Hydrogen at the focus of a hard half spheroid

Let r₁ and r₂ be the distances from z = −0.5 and z = 0.5 on the axis. An electron is kept to r₁ + r₂ < 2 and z > 0, with ψ = 0 on the boundary and H = −½∇² − 1/r₂, in atomic units. Enclose E, the lowest level with L_z = 0, in the 3D continuum.

Bounds are rounded outwards (lower ones down, upper ones up), as are the least and greatest ratios before they are added. Gaps come from the printed numbers.

Removing the wall gives E ≥ −1/2. The ball of radius 0.5 about the nucleus fits inside, so a local-energy bound in it gives E ≤ 14.75. The ball of radius 1 contains the cavity, so a local-energy bound in it gives E ≥ 2.3739.

With ξ, η = (r₁ ± r₂) and ψ = f(ξ)g(η), 2r₁r₂(H − ε)ψ/ψ = α(ξ) + β(η), where
  αf = (1 − ξ²)f″ − 2ξf′ − (½εξ² + ξ)f,
  βg = (η² − 1)g″ + 2ηg′ + (½εη² − η)g.
For positive f and g that vanish at the wall, min α + min β ≥ 0 proves E ≥ ε, and max α + max β ≤ 0 proves E ≤ ε, since (H − ε)ψ/ψ then has one sign (Barta). Put ξ = 1 + t in f and η = 1 − t in g, with derivatives in t from now on. When a quotient's numerator and denominator are expanded in t^j(1 − t)^(n − j), it is a weighted mean of the ratios of their coefficients.

At ε = 7.6:
  αf = −(2t + t²)f″ − (2 + 2t)f′ − (4.8 + 8.6t + 3.8t²)f, and a finite α needs f″(1) = −(4/3)f′(1),
  f = (1 − t)(29 + 9t − 16t² + t³ + t⁴) = 29 − 20t − 25t² + 17t³ − t⁵,
  α = (−99.2 − 12.6t + 13.2t² + 18.6t³ + 17.4t⁴ − 12.4t⁵ − 3.8t⁶)/(29 + 9t − 16t² + t³ + t⁴),
  with ratios −99.2/29 ≈ −3.4207, −607.8/183 ≈ −3.3213, −1537.8/464 ≈ −3.3142, −2038.6/607 ≈ −3.3585, −1461.6/433 ≈ −3.3755, −527.2/160 ≈ −3.2950, −78.8/24 ≈ −3.2833.
  βg = −(2t − t²)g″ − (2 − 2t)g′ + (2.8 − 6.6t + 3.8t²)g, and a finite β needs g″(1) = 0,
  g = (1 − t)(17 + 11t − 3t² − 3t³ + t⁴) = 17 − 6t − 14t² + 4t⁴ − t⁵,
  β = (59.6 + 30.6t + 11.6t² − 46.8t³ + 41.2t⁴ − 18t⁵ + 3.8t⁶)/(17 + 11t − 3t² − 3t³ + t⁴),
  with ratios 59.6/17 ≈ 3.5059, 388.2/113 ≈ 3.4354, 1058.6/307 ≈ 3.4482, 1497.6/435 ≈ 3.4428, 1170.4/339 ≈ 3.4525, 481/138 ≈ 3.4855, 82/23 ≈ 3.5652.
Since −3.421 + 3.435 > 0, E ≥ 7.6.

At ε = 8:
  αf = −(2t + t²)f″ − (2 + 2t)f′ − (5 + 9t + 4t²)f,
  f = (1 − t)(25 + 8t − 12t² − 2t³ + 2t⁴) = 25 − 17t − 20t² + 10t³ + 4t⁴ − 2t⁵,
  α = (−91 − 37t + 56t² + 6t³ − 4t⁴ − 10t⁵ − 8t⁶)/(25 + 8t − 12t² − 2t³ + 2t⁴),
  with ratios −91/25 ≈ −3.6400, −583/158 ≈ −3.6899, −1494/403 ≈ −3.7072, −1960/530 ≈ −3.6981, −1385/379 ≈ −3.6544, −507/140 ≈ −3.6214, −88/21 ≈ −4.1905.
  βg = −(2t − t²)g″ − (2 − 2t)g′ + (3 − 7t + 4t²)g,
  g = (1 − t)(36 + 26t − 7t² − 8t³ + 3t⁴) = 36 − 10t − 33t² − t³ + 11t⁴ − 3t⁵,
  β = (128 + 90t + 25t² − 151t³ + 127t⁴ − 53t⁵ + 12t⁶)/(36 + 26t − 7t² − 8t³ + 3t⁴),
  with ratios 128/36 ≈ 3.5556, 858/242 ≈ 3.5455, 2395/663 ≈ 3.6124, 3409/944 ≈ 3.6112, 2644/737 ≈ 3.5875, 1066/300 ≈ 3.5533, 178/50 ≈ 3.5600.
Since −3.621 + 3.613 < 0, E ≤ 8.

Polynomials fitted to flatten α and β do better, and are checked exactly. Numerical solutions guide the fits and each ε. The ranges are taken at ε ≈ E, and gaps are relative to the rise 8.30 above the free level. Degree 2 gave no enclosure.
degree | range of α | range of β | lower | upper | relative gap | seconds
3 | 1.4 | 0.16 | 6.3 | 10.4 | 0.49 | 0.2
4 | 0.22 | 0.16 | 7.38 | 8.19 | 0.098 | 0.1
6 | 0.0017 | 0.0011 | 7.7997 | 7.8052 | 6.6e-4 | 0.1
8 | 7.3e-6 | 8.1e-5 | 7.80220 | 7.80238 | 2.2e-5 | 0.1
11 | 1.8e-9 | 5.4e-7 | 7.8022891 | 7.8022903 | 1.4e-7 | 0.2
15 | 9.6e-14 | 6.4e-10 | 7.8022896818 | 7.8022896832 | 1.7e-10 | 0.2
α and β approach the separation constants −3.520 and 3.520 (uncertified).

Varying the wall's ξ:
wall's ξ | lower | upper
1.7 | 12.74127 | 12.74128
2 | 7.80228 | 7.80229
2.4 | 4.62773 | 4.62774
2.8 | 2.99669 | 2.99670